Boundary terms in a cluster bound for the spinless t–V model on a chain with four-rings and four sites per cell at n = 1/2

Spinless fermions move on an infinite one-dimensional lattice with sites A, B, C and D in each cell. Each cell's bonds, with the far end's cell offset in brackets, are of three types:
  α: A–D
  β: B–D, C–D
  γ: A–D(1), D–A(1)
Coordination numbers are 3 for A, 1 for B and C, and 5 for D.

  H = Σ_bonds [−t T_ij + V q_i q_j],

with T_ij = c†_i c_j + h.c. and q_i = n_i − ½. Here t = 1 and V = −1. There are n = 1/2 fermions per site, or 2 per cell, and e is the ground-state energy per site.

Take the cluster A0 D0 A1 B1 C1 D1 A2, with sites numbered 1 to 7 in that order. Sites are named by position, so B1 is site B of cell 1. Which equalities between the means of equivalent operators raise its lower bound on e most, once the weights of H's own terms are optimized?

Bounds are rounded outwards (lower ones down, upper ones up). Gaps and percentages come from the printed numbers.

Averaging a ground state over the lattice's symmetries keeps its energy and gives equivalent terms equal means. The equivalent sites are B ~ C. So if a cluster operator h has the same total coefficient, for each type of term, as one cell of H, then 4e = ⟨h⟩, which is at least the lowest level λ of h over all sectors of particle number. Particle–hole symmetry makes a chemical potential unnecessary. A cluster's means refer to the lowest state of h, or to a mixture if there are several. The cluster has the bonds α 12 36, β 46 56, γ 16 23 67. Equal weights give
  h = −0.5(T_12 + T_36) − (T_46 + T_56) − (2/3)(T_16 + T_23 + T_67) − 0.5(q_1 q_2 + q_3 q_6) − (q_4 q_6 + q_5 q_6) − (2/3)(q_1 q_6 + q_2 q_3 + q_6 q_7),
and e ≥ −0.57327. The largest sector has 35 states. Some of the means that should agree are (uncertified)
  T_12 0.556, T_36 0.209;
  q_1 q_2 −0.058, q_3 q_6 0.020;
  T_16 0.318, T_23 0.735, T_67 0.417;
  q_1 q_6 0.022, q_2 q_3 −0.125, q_6 q_7 0.010.
The optimized weights round to
  h = −0.18 T_12 − 0.82 T_36 − 2(T_46 + T_56)/2 − 1.01 T_16 − 0.21 T_23 − 0.78 T_67 − 0.21 q_1 q_2 − 0.79 q_3 q_6 − 2(q_4 q_6 + q_5 q_6)/2 − 1.1 q_1 q_6 − 0.32 q_2 q_3 − 0.58 q_6 q_7.
With 0, 1, 2, … fermions the lowest levels are about −1.25, −2.142, −2.138, −2.06, −2.06, −2.138, −2.142, −1.25. The proved minimum gives e ≥ −2.14176/4 = −0.53544. A separate certificate, not shown, has less rounded coefficients, and its own minimum over all particle numbers gives −0.53489.

Upper bounds come from trial states. Uncorrelated sites, filled at random, have energy 0. A Hartree–Fock state in a quadrupled cell (densities that differ by up to 0.55 on equivalent sites) gives e ≤ −0.48606. A matrix-product state of bond dimension 16 gives e ≤ −0.48994. Large domains of trial states with densities 1/4 and 3/4 give e ≤ −0.51186. A gap is the distance from a lower bound to −0.51186, relative to the energy 0.51186 gained over the uncorrelated sites.

If operators F and G are equivalent in the lattice, a multiple of F − G may be added to h, and the best one forces ⟨F⟩ = ⟨G⟩. Below, operators are averaged over the permutations generated by (4 5). For the five types of operator whose means disagree most, among simple ones on up to three orbitals, imposing just the most violated relation gives
  q_4 T_37 − q_4 T_13, with mean 0.102: e ≥ −0.53115;
  q_1 T_37 − q_7 T_13, with mean 0.096: e ≥ −0.53060;
  q_4 T_15 − q_4 T_57, with mean 0.087: e ≥ −0.53070;
  q_1 T_45 − q_7 T_45, with mean 0.052: e ≥ −0.53276;
  q_3 q_7 − q_1 q_3, with mean 0.048: e ≥ −0.53197.
Each step below makes such trials and keeps the best, reoptimizing all coefficients. An arrow is a translation, and ~ another symmetry.
step | F | G | their sites | ⟨F⟩, ⟨G⟩ before | both after | lower bound | its rise as a share of the starting gap
1 | q_1 T_37 | q_7 T_13 | A0 A1 A2 ~ A2 A0 A1 | −0.050, −0.146 | −0.083 | −0.53060 | 19%
2 | q_6 T_37 | q_2 T_13 | D1 A1 A2 → D0 A0 A1 | −0.107, −0.134 | −0.115 | −0.52978 | 3.6%
3 | q_3 T_14 | q_3 T_47 | A1 A0 B1 ~ A1 B1 A2 | −0.063, −0.086 | −0.074 | −0.52932 | 2.0%
4 | q_4 T_15 | q_4 T_57 | B1 A0 C1 ~ B1 C1 A2 | −0.114, −0.125 | −0.115 | −0.52924 | 0.3%
5 | q_3 q_7 | q_1 q_3 | A1 A2 → A0 A1 | 0.063, 0.054 | 0.055 | −0.52916 | 0.3%
6 | q_4 T_37 | q_4 T_13 | B1 A1 A2 ~ B1 A0 A1 | −0.095, −0.100 | −0.097 | −0.52914 | 0.1%
7 | q_6 T_13 | q_6 T_37 | D1 A0 A1 ~ D1 A1 A2 | −0.110, −0.114 | −0.112 | −0.52910 | 0.2%

Optimizing the weights of H's terms imposes 6 relations and gives −0.53489. Whole families add to that:
family | more relations | lower bound | share of that gap closed
+ q_k T_ij | 11 | −0.52904 | 25%
+ q_i q_j | 2 | −0.53162 | 14%
+ the families on up to two orbitals together | 2 | −0.53162 | 14%
+ the families on up to three orbitals together | 13 | −0.52904 | 25%
The single families' largest mismatches at the optimized weights are q_4 T_37 −0.050 against q_4 T_13 −0.152; q_3 q_7 0.087 against q_1 q_3 0.039.
The last row took 0.2 s from a warm start, and the seven chosen relations reach 99% of its gain over their starting point.

The gap 0.01718 of the best bound splits among the terms of H by the difference of their uncertified means:
term | coefficient per site | mean in the bound | in the best trial state | part of the gap
T_ij on α bonds | −0.25 | 0.34647 | 0.32843 | 0.0045
q_i q_j on α bonds | −0.25 | 0.02112 | 0.02546 | −0.0011
T_ij on β bonds | −0.5 | 0.45609 | 0.48852 | −0.0162
q_i q_j on β bonds | −0.5 | −0.00048 | −0.01039 | 0.0050
T_ij on γ bonds | −0.5 | 0.40623 | 0.34715 | 0.0295
q_i q_j on γ bonds | −0.5 | 0.01243 | 0.02149 | −0.0045

Result: −0.52904 ≤ e ≤ −0.51186, a gap of 3.4%. The lower bound comes from adding the family q_k T_ij, by a separate certificate that is not shown. The best single-domain mean-field energy found, −0.48606, is too high by 0.02580 to 0.04298.